A ground-state bootstrap for a spin-½ chain with XXZ, ZXX and ZIZ terms

Each site n ∈ ℤ has a spin ½, with Pauli matrices Xₙ, Yₙ, Zₙ, and

H = Σₙ [−XₙXₙ₊₁Zₙ₊₂ − ZₙXₙ₊₁Xₙ₊₂ − 2 ZₙZₙ₊₂].

Without a trial state, bound ⟨ZₙZₙ₊₁⟩ and the energy per site, e, in every translation-invariant ground state.

Bounds are rounded outwards (lower ones down, upper ones up). Widths and percentages come from the printed bounds.

A ground state is stationary and no local operator A can lower its energy, so ⟨[H, A]⟩ = 0 and ⟨A†[H, A]⟩ ≥ 0. Here

[H, Xₙ] = 2i(−2Zₙ₋₂Yₙ − 2YₙZₙ₊₂ − Xₙ₋₂Xₙ₋₁Yₙ − YₙXₙ₊₁Xₙ₊₂),
[H, Yₙ] = 2i(2Zₙ₋₂Xₙ + 2XₙZₙ₊₂ + Xₙ₋₂Xₙ₋₁Xₙ − Zₙ₋₂Xₙ₋₁Zₙ − Xₙ₋₁ZₙZₙ₊₁ − Zₙ₋₁ZₙXₙ₊₁ + XₙXₙ₊₁Xₙ₊₂ − ZₙXₙ₊₁Zₙ₊₂),
[H, Zₙ] = 2i(Zₙ₋₂Xₙ₋₁Yₙ + Xₙ₋₁YₙZₙ₊₁ + Zₙ₋₁YₙXₙ₊₁ + YₙXₙ₊₁Zₙ₊₂).

A semidefinite program over locally translation-invariant density matrices on four spins gives only ⟨ZₙZₙ₊₁⟩ ≤ 1. Each line adds one equation, or the real part of one inequality, rescaled and with its strings translated to the origin. It was picked for its gain and brevity, from up to 12 violated ones tried at that step. Its value at the previous optimum and the program's new bound follow. Any last steps that gained almost nothing are left out.
- A = X₁Y₂: ⟨Z₁Z₂ − X₁X₃ + Z₁Z₃ + 2Y₁Y₂Z₃ − 2Z₁X₂X₃ − 2X₁X₂Z₄ + 2Z₁Y₃Y₄ − X₁X₂X₃X₄ + X₁X₂Y₃Y₄ + X₁Z₂X₃Z₄⟩ = 0 (was 2.00), and still ⟨ZₙZₙ₊₁⟩ ≤ 1.
- A = 3Z₂ − Y₁Y₂: ⟨3Z₁Z₂ − 3X₁X₃ − 5Z₁Z₃ − 14X₁X₂Z₃ − 20Z₁X₂X₃ − 6Z₁Y₂Y₃ − 6Y₁Y₂Z₄ + 6Z₁X₃X₄ + 3X₁X₂X₃X₄ − 3Y₁Y₂X₃X₄ − 3Z₁X₂Z₃X₄⟩ ≤ 0 (was 4.00), and now ⟨ZₙZₙ₊₁⟩ ≤ 0.979.

Starting afresh from e ≤ 2.450:
- A = 3Y₁ − iX₂: ⟨3Z₁Z₂ − 3X₁X₃ + 43Z₁Z₃ + 22X₁X₂Z₃ + 28Z₁X₂X₃ − 6Z₁Y₂Y₃ − 6Y₁Y₂Z₄ − 6Z₁X₃X₄ − 3X₁X₂X₃X₄ − 3Y₁Y₂X₃X₄ + 3Z₁X₂Z₃X₄⟩ ≥ 0 (was −65.87), and now e ≤ 0.610.
- A = Y₁ + 2iX₂: ⟨2Z₁Z₂ − 2X₁X₃ − 18Z₁Z₃ − 11X₁X₂Z₃ − 7Z₁X₂X₃ − 4Z₁Y₂Y₃ − 4Y₁Y₂Z₄ − 4Z₁X₃X₄ − 2X₁X₂X₃X₄ − 2Y₁Y₂X₃X₄ + 2Z₁X₂Z₃X₄⟩ ≤ 0 (was 14.90), and now e ≤ 0.110.
- A = X₁X₂ + 2Y₁Y₂: ⟨8Z₁Z₂ − 20Z₁Z₃ + 8Z₁Z₄ − 5X₁X₂Z₃ − 5Z₁X₂X₃ + 2X₁X₂Z₄ + 2Z₁X₃X₄⟩ ≤ 0 (was 11.58), and now e ≤ 0.061.
No short condition was found that clearly improves ⟨ZₙZₙ₊₁⟩ ≥ −1.

The state may be averaged over complex conjugation and over the Pauli strings that commute with H, which settles many equations. With the remaining ones that fit the window (for single strings A within it), and the inequalities of all A on k adjacent spins, the bounds are as follows. Widths are those of e, relative to the estimate |e| ≈ 2.23516 from the trial state below.

spins | k | equations | ⟨ZₙZₙ₊₁⟩ | e | width / |e| | time
3 | 1 | 0 | −1 to 1 | −2.829 to 0.001 | 127% | 0.05 s
4 | 2 | 2 | −1 to 0.968 | −2.450 to 0.001 | 110% | 0.07 s
5 | 3 | 4 | −1 to 0.950 | −2.240 to −0.733 | 67% | 0.3 s
6 | 4 | 18 | −1 to 0.948 | −2.23791 to −0.941 | 58% | 4 s

A matrix-product state of bond dimension 32 has ⟨ZₙZₙ₊₁⟩ = 0.9471 and proves e ≤ −2.23516. On six spins:

conditions | ⟨ZₙZₙ₊₁⟩
equations only | −1 to 0.949
equations, k = 1 | −1 to 0.949
equations, k = 2 | −1 to 0.949
equations, k = 3 | −1 to 0.949
equations, k = 4 | −1 to 0.948
e ≤ −2.23516 only | 0.917 to 0.957
equations, k = 4, e ≤ −2.23516 | 0.922 to 0.948

The interval from commutators, of width 1.948, is 49 times wider than the one from the trial energy, of width 0.040. On six spins positivity alone gives e ≥ −2.23824, and commutators raise that to −2.23791, closing about 11% of its gap to −2.23516. Without a trial state, the best bounds are −1 ≤ ⟨ZₙZₙ₊₁⟩ ≤ 0.948 and −2.23791 ≤ e ≤ −0.941. They come from the first table's row for six spins. The programs' certificates are not printed.